An infinite chain of crossed dimers of Br, with a cell of 7.2 bohr and model ions

The chain runs along x with period a = 7.2 bohr, and each cell holds Br at ±(0, 2.5, 0), ±(1/2, 0, 2.5), given as (x/a, y, z) with y and z in bohr. The atoms are clamped model ions, with Z = 7, r_c = 0.8 for Br. They repel as point charges, and attract an electron by −Z[erf(2r/r_c + 2) + erf(2r/r_c − 2)]/2r. Electrons, N = 28 per cell, move in all of three-dimensional space with kinetic energy p²/2 and repulsion 1/r (atomic units). Bound the ground-state energy per cell, e, in the limit of long periodic supercells. Then do the same for a second geometry (dimerized chain), with N = 14. That chain runs along x with period a = 9.7 bohr, and each cell holds Br at ±(0.225, 0, 0), given as (x/a, y, z) with y and z in bohr.

Bounds are rounded outwards (lower ones down, upper ones up). Gaps, percentages and bounds on energy differences come from the printed numbers.

From below. Replace the repulsion by erf(r/s)/r with s = 1.4, which is smaller and has a positive Fourier transform. Its energy then lies above its tangent at any reference charge (Onsager). Neutralize each ion by Gaussian clouds ∝ exp(−r²/w²), with the charges 7 (w = 1.7). The electrons become independent, and a cloud of charge q adds q erf(r/√(w² + s²))/r to its ion's potential, which makes it short-ranged:

r | 0.4 | 0.8 | 2 | 3 | 4
Br | 2.2 | −0.94 | −0.70 | −0.13 | −0.018

The constants per cell are −N/(s√π) = −11.284 for the electrons' self-energy, −39.748 for the clouds', and 1.025 from the leftover repulsions Σqq′ erfc(d/√(w² + w′² + s²))/d between sites at distance d. They come from these pairs, at unrounded d:

pair | d | number per cell | energy
Br–Br | 5.000 | 2 | 0.216
Br–Br | 5.046 | 8 | 0.802
Br–Br | 7.200 | 4 | 0.007
others | – | – | 0.0002

Neumann walls can only lower the levels, so cut space at a centred tube of cross-section 15 × 15. Outside it the potential exceeds −0.0019, so nothing there lies below the Fermi level, −0.146. Each screened ion's potential is negative from the walls on, so adding its mirror images lowers the potential inside and makes it periodic. Those bands are certified with 4555 cosine and plane waves, where a Schur complement for the others costs 0.071, and on 15 k-points, where concavity in k costs 0.012. With both allowances they sum to at least −11.384, and the occupied ones, with all but the farthest waves' part of that complement, are:

band | parity | near k = 0 | sampled range | electrons | energy
1 | even in y, even in z | −0.856 | −0.856 to −0.796 | 2 | −1.671
2 | even in y, even in z | −0.712 | −0.796 to −0.712 | 2 | −1.489
3 | odd in y, even in z | −0.749 | −0.749 to −0.741 | 2 | −1.490
4 | even in y, odd in z | −0.749 | −0.749 to −0.741 | 2 | −1.490
5 | even in y, even in z | −0.373 | −0.380 to −0.369 | 2 | −0.753
6 | even in y, even in z | −0.358 | −0.369 to −0.358 | 2 | −0.720
7 | even in y, odd in z | −0.265 | −0.362 to −0.265 | 2 | −0.643
8 | odd in y, even in z | −0.265 | −0.362 to −0.265 | 2 | −0.643
9 | odd in y, odd in z | −0.302 | −0.302 to −0.234 | 2 | −0.557
10 | even in y, even in z | −0.268 | −0.268 to −0.182 | 2 | −0.449
11 | odd in y, odd in z | −0.129 | −0.234 to −0.129 | 1.45 | −0.269
12 | even in y, odd in z | −0.232 | −0.232 to −0.174 | 2 | −0.390
13 | odd in y, even in z | −0.232 | −0.232 to −0.174 | 2 | −0.390
14 | even in y, even in z | −0.117 | −0.182 to −0.117 | 0.95 | −0.160
15 | even in y, odd in z | −0.164 | −0.164 to −0.117 | 0.8 | −0.127
16 | odd in y, even in z | −0.164 | −0.164 to −0.117 | 0.8 | −0.127
The energies total −11.368. Concavity, the farthest waves and rounding take off another 0.016.

From above. Take Bloch orbitals that vanish on the walls (4048 waves, periodic parts frozen around each of 5 k-points). Confining the electric field to the tube can only raise its energy (Thomson), which bounds the electrostatics by an Ewald sum over mirror images, whose cores only repel. The freezing damps exchange at separation r by no more than a factor 1 − (r/19)², and what lies beyond is negative and dropped.

trial state | kinetic | ions and Hartree ≤ | exchange ≤ | e ≤ | time
unpolarized | 17.394 | −60.510 | −9.166 | −52.28 | 11 s

The lower bound depends on the clouds as follows, each with its own s. The sums list the three constants in the order above, and gaps are relative to the trial state's exchange energy.

clouds | s | constants + bands | e ≥ | gap to −52.28, over 9.166 | time
points (w = 0) | 2.2 | −7.181 − 50.264 + 0.117 − 11.322 | −68.65 | 179% | 5 s
7 (w = 1.7) | 1.4 | −11.284 − 39.748 + 1.025 − 11.384 | −61.40 | 99% | 6 s

At fixed clouds, s trades two losses, measured here in the best trial state: the dropped repulsion erfc(r/s)/r, mirror images included, and the energy of the density's fluctuations about its mean.

s | dropped repulsion | fluctuations | constants + bands | e ≥
0.63 | 0.844 | 16.6 | −25.075 − 44.493 + 0.406 − 2.870 | −72.04
0.98 | 2.07 | 8.45 | −16.120 − 42.593 + 0.594 − 5.240 | −63.36
1.4 | 4.26 | 4.57 | −11.284 − 39.748 + 1.025 − 11.384 | −61.40
1.8 | 6.99 | 2.87 | −8.776 − 36.819 + 1.743 − 19.017 | −62.87
2.1 | 9.37 | 2.13 | −7.523 − 34.641 + 2.538 − 25.389 | −65.02

The walls can also be moved in. The spreads are the electrons' uncertified rms y and z.

tube | potential outside ≥ | e ≥ (Neumann) | spread | e ≤ (Dirichlet) | spread
11 × 11 | −0.13 | −61.73 | 2.15, 2.15 | −51.77 | 2.07, 2.11
13 × 13 | −0.018 | −61.44 | 2.12, 2.12 | −52.20 | 2.14, 2.14
15 × 15 | −0.0019 | −61.40 | 2.11, 2.11 | −52.28 | 2.16, 2.16

So −61.40 ≤ e ≤ −52.28, a gap of 0.326 per electron. Per cell it is 99% of the trial exchange energy and 17% of the upper bound's size. Narrowing the tube to 11 × 11 costs 0.33 below and 0.51 above. At s = 1.4 the two losses make up 46.7% and 50.1% of the gap, and the band sum's allowances 0.9%, which leaves 2.3% for the rest.

The second chain. With s = 1.4 and the clouds 3.9 (w = 1.6) + 3.1 (w = 1.8), the pair terms include 0.293 from 1 Br–Br at 4.365 and 0.061 from 1 Br–Br at 5.335. In a tube of 10 × 10, the floor outside is −0.0038 and the bands fill to −0.169:

band | parity | near k = 0 | sampled range | electrons | energy
1 | even in y, even in z | −0.799 | −0.799 to −0.787 | 2 | −1.587
2 | even in y, even in z | −0.688 | −0.715 to −0.688 | 2 | −1.402
3 | even in y, even in z | −0.381 | −0.381 to −0.292 | 2 | −0.685
4 | odd in y, even in z | −0.260 | −0.260 to −0.243 | 2 | −0.506
5 | even in y, odd in z | −0.260 | −0.260 to −0.243 | 2 | −0.506
6 | even in y, odd in z | −0.169 | −0.198 to −0.169 | 1.91 | −0.350
7 | odd in y, even in z | −0.169 | −0.198 to −0.169 | 1.91 | −0.350
8 | even in y, even in z | −0.022 | −0.172 to −0.022 | 0.18 | −0.031
The energies total −5.417. Concavity, the farthest waves and rounding take off another 0.007.

trial state | kinetic | ions and Hartree ≤ | exchange ≤ | e ≤ | time
unpolarized | 8.558 | −30.232 | −4.667 | −26.34 | 5 s

clouds | s | constants + bands | e ≥ | gap to −26.34, over 4.667 | time
points (w = 0) | 2.3 | −3.434 − 24.039 + 0.091 − 6.781 | −34.17 | 168% | 5 s
7 (w = 1.7) | 1.4 | −5.642 − 19.874 + 0.359 − 5.533 | −30.69 | 93% | 5 s
3.9 (w = 1.6) + 3.1 (w = 1.8) | 1.4 | −5.642 − 19.977 + 0.354 − 5.424 | −30.69 | 93% | 5 s

s | dropped repulsion | fluctuations | constants + bands | e ≥
0.63 | 0.412 | 8.23 | −12.538 − 22.402 + 0.166 − 1.346 | −36.12
0.98 | 0.996 | 4.14 | −8.060 − 21.429 + 0.226 − 2.512 | −31.78
1.4 | 2.00 | 2.19 | −5.642 − 19.977 + 0.354 − 5.424 | −30.69
1.8 | 3.19 | 1.34 | −4.388 − 18.489 + 0.550 − 8.923 | −31.25
2.1 | 4.18 | 0.980 | −3.761 − 17.384 + 0.754 − 11.728 | −32.12

tube | potential outside ≥ | e ≥ (Neumann) | spread | e ≤ (Dirichlet) | spread
6 × 6 | −0.25 | −31.41 | some at the floor | −25.26 | 1.06, 1.06
8 × 8 | −0.036 | −30.78 | 1.25, 1.25 | −26.22 | 1.19, 1.19
10 × 10 | −0.0038 | −30.69 | 1.22, 1.22 | −26.34 | 1.23, 1.23

So −30.69 ≤ e ≤ −26.34, a gap of 0.311 per electron. Per atom (4 in the first cell and 2 in the second), the second energy minus the first lies between −2.28 and 2.18, though the upper bounds alone differ by −0.10.